Testing seven moments of three qubits

X, Y, Z are Pauli matrices. Does any state have these means?
  (a) ⟨X₃⟩ = 0.1, ⟨Z₂⟩ = 0.7, ⟨X₁Z₃⟩ = 0.5, ⟨Y₁Y₂⟩ = 0.4, ⟨X₁Z₂Z₃⟩ = 0.1, ⟨Y₁Y₂X₃⟩ = 0.6, ⟨Z₁X₂Z₃⟩ = 0.1
  (b) ⟨X₃⟩ = −0.4, ⟨Z₂⟩ = −0.2, ⟨X₁Z₃⟩ = −0.2, ⟨Y₁Y₂⟩ = 0.3, ⟨X₁Z₂Z₃⟩ = 0.8, ⟨Y₁Y₂X₃⟩ = −0.7, ⟨Z₁X₂Z₃⟩ = 0.4
  (c) ⟨X₃⟩ = 0.5, ⟨Z₂⟩ = −0.7, ⟨X₁Z₃⟩ = 0.7, ⟨Y₁Y₂⟩ = −0.4, ⟨X₁Z₂Z₃⟩ = −0.5, ⟨Y₁Y₂X₃⟩ = −0.7, ⟨Z₁X₂Z₃⟩ = 0.1
  (d) ⟨X₃⟩ = −0.6, ⟨Z₂⟩ = −0.7, ⟨X₁Z₃⟩ = 0.2, ⟨Y₁Y₂⟩ = 0, ⟨X₁Z₂Z₃⟩ = 0, ⟨Y₁Y₂X₃⟩ = −0.6, ⟨Z₁X₂Z₃⟩ = −0.5

(a) For A = x₁·X₁X₂ + x₂·iY₁Z₃ + x₃·X₂Z₃ + x₄·iY₂Z₃ + x₅·Y₁Y₃ with real x, every state has ⟨A†A⟩ = xᵀMx ≥ 0. Here Mᵢⱼ is the real part of ⟨Oᵢ†Oⱼ⟩, for the operators O in A:
  M₁₁ = 1; M₁₂ = −⟨Z₁X₂Z₃⟩; M₁₃ = ⟨X₁Z₃⟩; M₁₄ = −⟨X₁Z₂Z₃⟩; M₁₅ = 0
  M₂₂ = 1; M₂₃ = 0; M₂₄ = ⟨Y₁Y₂⟩; M₂₅ = −⟨X₃⟩
  M₃₃ = 1; M₃₄ = −⟨Z₂⟩; M₃₅ = 0
  M₄₄ = 1; M₄₅ = −⟨Y₁Y₂X₃⟩
  M₅₅ = 1
With the given numbers, M = [[1, −0.1, 0.5, −0.1, 0], [−0.1, 1, 0, 0.4, −0.1], [0.5, 0, 1, −0.7, 0], [−0.1, 0.4, −0.7, 1, −0.6], [0, −0.1, 0, −0.6, 1]]. No principal 2 × 2 minor is negative. Completing squares,
  10xᵀMx = (1/10)(5x₁ + 10x₃ − 7x₄)² + (1/10)(−x₂ − 6x₄ + 10x₅)² + (1/30)(15x₁ − 2x₂ + 5x₄)² + (2/75)(28x₂ + 5x₄)² − (557/50)x₂².

The squared forms are independent, so a negative coefficient makes xᵀMx negative for some x, and no state has these means. For example, A = X₁X₂ + iY₁Z₃ − 2X₂Z₃ − 2iY₂Z₃ − Y₁Y₃ demands 11 − 2⟨Z₁X₂Z₃⟩ − 4⟨X₁Z₃⟩ + 4⟨X₁Z₂Z₃⟩ − 4⟨Y₁Y₂⟩ + 2⟨X₃⟩ − 8⟨Z₂⟩ − 4⟨Y₁Y₂X₃⟩ ≥ 0, but 11 − 2·0.1 − 4·0.5 + 4·0.1 − 4·0.4 + 2·0.1 − 8·0.7 − 4·0.6 = −0.2.

(b) With the given numbers, M = [[1, −0.4, −0.2, −0.8, 0], [−0.4, 1, 0, 0.3, 0.4], [−0.2, 0, 1, 0.2, 0], [−0.8, 0.3, 0.2, 1, 0.7], [0, 0.4, 0, 0.7, 1]]. Completing squares,
  10xᵀMx = (2/5)(−x₁ + 5x₃ + x₄)² + (1/10)(4x₂ + 7x₄ + 10x₅)² + (1/60)(24x₁ − 10x₂ − 19x₄)² + (1/6060)(202x₂ − 89x₄)² − (265/101)x₄².

No state has these means: A = 2X₁X₂ + iY₁Z₃ + 2iY₂Z₃ − Y₁Y₃ demands 10 − 4⟨Z₁X₂Z₃⟩ − 8⟨X₁Z₂Z₃⟩ + 4⟨Y₁Y₂⟩ + 2⟨X₃⟩ + 4⟨Y₁Y₂X₃⟩ ≥ 0, but 10 − 4·0.4 − 8·0.8 + 4·0.3 + 2·(−0.4) + 4·(−0.7) = −0.4.

(c) With the given numbers, M = [[1, −0.1, 0.7, 0.5, 0], [−0.1, 1, 0, −0.4, −0.5], [0.7, 0, 1, 0.7, 0], [0.5, −0.4, 0.7, 1, 0.7], [0, −0.5, 0, 0.7, 1]]. Completing squares,
  10xᵀMx = (1/10)(7x₁ + 10x₃ + 7x₄)² + (1/10)(−5x₂ + 7x₄ + 10x₅)² + (1/20)(x₁ − 5x₂ + 2x₄)² + (1/100)(−3x₁ + 25x₂)² + (124/25)x₁².

No square has a negative coefficient, which proves nothing by itself. But the means are those of |↑↑↑⟩ − 2|↑↓↑⟩ − 2|↑↓↓⟩ + |↓↑↑⟩ + |↓↑↓⟩ + 3|↓↓↓⟩ (with Z = 1 on ↑), of squared norm 20.

(d) With the given numbers, M = [[1, 0.5, 0.2, 0, 0], [0.5, 1, 0, 0, 0.6], [0.2, 0, 1, 0.7, 0], [0, 0, 0.7, 1, 0.6], [0, 0.6, 0, 0.6, 1]]. Completing squares,
  10xᵀMx = (2/5)(3x₂ + 3x₄ + 5x₅)² + (1/10)(10x₁ + 5x₂ + 2x₃)² + (1/160)(−18x₂ + 35x₃ + 32x₄)² + (1/480)(30x₂ + 47x₃)² − (319/120)x₃².

No state has these means: A = X₁X₂ − 2iY₁Z₃ + 2X₂Z₃ − 3iY₂Z₃ + 3Y₁Y₃ demands 27 + 4⟨Z₁X₂Z₃⟩ + 4⟨X₁Z₃⟩ + 6⟨X₁Z₂Z₃⟩ + 12⟨Y₁Y₂⟩ + 12⟨X₃⟩ + 12⟨Z₂⟩ + 18⟨Y₁Y₂X₃⟩ ≥ 0, but 27 + 4·(−0.5) + 4·0.2 + 12·(−0.6) + 12·(−0.7) + 18·(−0.6) = −0.6.